Bound states of a network with seven attractive vertices and two leads

The wires are AB, AC, CF, DI, EK, FG, FH, IK of length 1; AD, BE, BF, CJ, FI, HJ of length 2. Half-infinite leads start at A and J. A continuous ψ has the energy ∫ψ′² + Σαψ(vertex)², with α = −3/2 at A, D and F; α = −1 at K; α = −1/2 at E, H and J; α = 0 at B, C, G and I. Count the levels λ = −κ² below the continuum, and bound them.

Bounds on λ and κ are rounded outwards (lower ones down, upper ones up), and for the supersolution κ coth κℓ is rounded down and κ/sinh κℓ up. Percentages and factors come from the printed bounds, and are rounded up.

For given vertex values, named after the vertices, the least energy is approached with ψ linear on the wires and nearly constant on the leads:

A² + 2B² + 5C²/2 + E² + 5F²/2 + G² + H² + 5I²/2 + J²/2 + K² − 2AB − 2AC − AD − BE − BF − 2CF − CJ − 2DI − 2EK − 2FG − 2FH − FI − HJ − 2IK
= (G − F)² + (E − B/2 − K)² + (H − F − J/2)² + (1/4)(J − 2C − 2F)² + (3/2)(C − 2A/3 − 4F/3)² + (1/3)(A − 3B − 3D/2 − 4F)² − (5/4)(B + 6D/5 + 18F/5 + 2K/5)² + (21/20)(D + 68F/21 − 20I/21 + 4K/7)² − (139/42)(F − 115I/139 + 6K/139)² + (530/139)(I − 38K/265)² − (57/265)K².

With three negative squares, there are exactly three negative levels.

Cutting every wire at its midpoint lowers all levels, and forcing ψ = 0 at a vertex's neighbours raises the lowest. Either way, each attractive vertex is left at the centre of a star, whose κ solves one equation.

vertex | cut star | pinned star
A | κ[1 + 2 tanh(κ/2) + tanh(κ)] = 3/2, κ ≤ 0.672 | unbound: Σ1/ℓ = 5/2 ≥ 3/2
D | κ[tanh(κ/2) + tanh(κ)] = 3/2, κ ≤ 1.133 | unbound: Σ1/ℓ = 3/2 ≥ 3/2
E, H | κ[tanh(κ/2) + tanh(κ)] = 1/2, κ ≤ 0.602 | unbound: Σ1/ℓ = 3/2 ≥ 1/2
F | κ[3 tanh(κ/2) + 2 tanh(κ)] = 3/2, κ ≤ 0.687 | unbound: Σ1/ℓ = 4 ≥ 3/2
J | κ[1 + 2 tanh(κ)] = 1/2, κ ≤ 0.312 | unbound: Σ1/ℓ = 1 ≥ 1/2
K | κ[2 tanh(κ/2)] = 1, κ ≤ 1.044 | unbound: Σ1/ℓ = 2 ≥ 1

So λ₁ ≥ −1.29. No pinned star binds, though the network does.

For given vertex values, the least energy plus κ²∫ψ² is a quadratic form. Its matrix Q has the diagonal α + κ×(leads) + Σκ coth κℓ and the off-diagonals −κ/sinh κℓ. At κ = 0.76, (κ coth κℓ, κ/sinh κℓ) is (1.185, 0.910) for ℓ = 1; (0.836, 0.350) for ℓ = 2. Rounded down and applied to (13, 8, 7, 51, 20, 8, 7, 6, 24, 3, 30), Q gives

A: 2.466×13 − 0.910×(8 + 7) − 0.350×51 = 0.558
B: 2.857×8 − 0.910×13 − 0.350×(20 + 8) = 1.226
C: 3.206×7 − 0.910×(13 + 8) − 0.350×3 = 2.282
D: 0.521×51 − 0.350×13 − 0.910×24 = 0.181
E: 1.521×20 − 0.350×8 − 0.910×30 = 0.32
F: 3.727×8 − 0.350×(8 + 24) − 0.910×(7 + 7 + 6) = 0.416
G: 1.185×7 − 0.910×8 = 1.015
H: 1.521×6 − 0.910×8 − 0.350×3 = 0.796
I: 3.206×24 − 0.910×(51 + 30) − 0.350×8 = 0.434
J: 1.932×3 − 0.350×(7 + 6) = 1.246
K: 1.370×30 − 0.910×(20 + 24) = 1.06

Such a positive vector with no negative row (a supersolution) makes Q positive semidefinite, so λ₁ ≥ −0.5776. In general Q has one negative pivot for each level below −κ². Take the pivots from A to K.

At κ = 0.748 they are 2.43, 2.49, 2.80, 0.441, 1.46, 3.30, 0.928, 1.19, 1.17, 1.71, 0.0087, and at 0.747 the negative one is K's −0.00089, so −0.5596 ≤ λ₁ ≤ −0.5580.
At κ = 0.359 they are 1.53, 1.58, 1.79, −0.162, 1.07, 2.67, 0.684, 0.580, 5.02, 0.114, 0.0039, and at 0.358 the negative ones are D's −0.16 and K's −0.012, so −0.12889 ≤ λ₂ ≤ −0.12816.
At κ = 0.254 they are 1.34, 1.38, 1.47, −0.399, 0.971, 2.27, 0.591, 0.320, 2.20, −2.04, 0.0015, and at 0.253 the negative ones are D's −0.40, J's −2.1 and K's −0.00020, so −0.06452 ≤ λ₃ ≤ −0.06400.

Against those upper bounds, κ² of the deepest cut stars overstates the binding energies by at most a factor of 2.4, a factor of 8.6 and a factor of 7.4, and the supersolution, with κ set just above the numerical ground state's, overstates the first by at most 3.6%.